Barta bounds for the 6hφ level of OB¹²⁺ at R = 0.8

An electron in ℝ³ has H = −½Δ − 8/r_A − 5/r_B in atomic units, with A and B fixed 0.8 apart. With ξ = (r_A+r_B)/0.8 and η = (r_B−r_A)/0.8, 6hφ is ρ³e^(3iφ)f(ξ)g(η), in cylindrical ρ and φ, where f has no node and g has 2 nodes. We enclose its energy E without any integral.

Bounds are rounded outwards (lower ones down, upper ones up). Gaps come from the printed bounds.

For E = −(25/8)p², 2r_Ar_B(H−E) acts on fg as the sum of
X = −(ξ²−1)∂² − 8ξ∂ + p²(ξ²−1) − 10.4ξ and Y = −(1−η²)∂² + 8η∂ + p²(1−η²) − 2.4η.
X's lowest eigenvalue α and Y's third β grow with p and cancel at 6hφ, so α + β ≥ 0 at some p proves E ≥ −(25/8)p². Barta's inequality, applied between the nodes, keeps them within the ranges of Xf/f and Yg/g for trial functions with the right numbers of nodes. These ratios have poles unless Xf and Yg vanish at the nodes.

From below, take p = 0.87, t = (ξ−1)/(ξ+1) in [0,1), and f = (ξ+1)^(1.98) e^(−0.87ξ)h(t). Then Xf/f has the term (1.74×5.98 − 10.4)ξ ≥ 0.0052, and the rest is −11.3652 − 9.8604t − [t(1−t)²h″ + (4 − 1.52t − 5.96t²)h′]/h. Put h = exp(∫v dt) with v = 0.96. That makes the rest
−15.2052 − 9.3228t + 7.5648t² − 0.9216t³,
whose turning and end values are −15.2052 at t = 0, −18.3409 at 0.71 and −17.8848 at 1. Adding the ξ term's 0.0052, α ≥ −18.336.
Put g = (η+0.3)(η−0.37)exp(∫v dη) with v ≈ 0.1955 + 0.0722η, which makes Yg vanish at −0.3 and 0.37. Then Yg/g = 0.7569 − 2.4η − 0.7569η² − (1−η²)(0.1104 + 0.0282η + 0.0052η²) + 8η(0.1955 + 0.0722η) − (−17.7714 − 0.7921η − 0.2887η²), the last bracket coming from differentiating the factor (η+0.3)(η−0.37). That is
18.4179 − 0.0720η + 0.2144η² + 0.0282η³ + 0.0052η⁴,
whose turning and end values are 18.6813 at η = −1, 18.4120 at 0.16 and 18.5937 at 1. So β ≥ 18.412, α + β ≥ 0.076, and E ≥ −(25/8)(0.87)² ≥ −2.366. Here and below, coefficients are shown rounded, but each step and value uses the exact ones.

From above, take p = 0.83, and f = (ξ+1)^(2.26) e^(−0.83ξ)h(t). Then Xf/f has the term (1.66×6.26 − 10.4)ξ ≤ −0.0084, and the rest is −12.792 − 11.888t − [t(1−t)²h″ + (4 − 0.8t − 6.52t²)h′]/h. Put h = exp(∫v dt) with v = 1.6. That makes the rest
−19.192 − 13.168t + 15.552t² − 2.56t³,
whose turning and end values are −19.192 at t = 0, −22.212 at 0.48 and −19.367 at 1. Adding the ξ term's −0.0084, α ≤ −19.20.
Put g = (η+0.3)(η−0.37)exp(∫v dη) with v ≈ 0.196 + 0.072η, which makes Yg vanish at −0.3 and 0.37. Then Yg/g = 0.689 − 2.4η − 0.689η² − (1−η²)(0.110 + 0.028η + 0.005η²) + 8η(0.196 + 0.072η) − (−17.771 − 0.792η − 0.289η²)
= 18.350 − 0.072η + 0.282η² + 0.028η³ + 0.005η⁴,
whose turning and end values are 18.681 at η = −1, 18.345 at 0.13 and 18.594 at 1. So β ≤ 18.69, α + β ≤ −0.51, and E ≤ −(25/8)(0.83)² ≤ −2.15.

At p = 0.87, α's floor −18.336 becomes −21.23 without the coefficient 0.96. At p = 0.87, β's floor 18.412 becomes 15.34 with the node −0.3 at −0.35, 10.23 with the node −0.3 at −0.25, 9.80 with the node 0.37 at 0.32 and 15.10 with the node 0.37 at 0.42. Without (ξ+1)^(1.98), Xf/f would fall like −3.44ξ and give no bound.

Tuning p, the nodes and the polynomials in the two exponents, of the listed degrees in t and η, gives these bounds on E. It starts from a fit to the finite-difference results below. The slack is how far the floors lie under α and β at the true p.
degrees | lower | upper | gap/(−E) | slack under α, β | time
0, 2 | −2.56 | −1.54 | 43% | 3, 0.005 | 0.1 s
0, 3 | −2.56 | −1.54 | 43% | 3, 0.0001 | 0.2 s
1, 4 | −2.36 | −2.21 | 6.4% | 0.03, 1×10⁻⁵ | 0.2 s
1, 5 | −2.36 | −2.21 | 6.4% | 0.03, <10⁻⁶ | 0.2 s
2, 6 | −2.3502 | −2.3476 | 0.11% | 0.006, <10⁻⁶ | 0.2 s
3, 8 | −2.34970 | −2.34931 | 0.017% | 0.0002, <10⁻⁶ | 0.2 s
4, 10 | −2.349685 | −2.349668 | 0.00072% | 5×10⁻⁵, <10⁻⁶ | 0.6 s

Finite differences, uncertified, give E ≈ −2.34968 and α = −β ≈ −18.49, with g vanishing at η ≈ −0.299 and 0.370.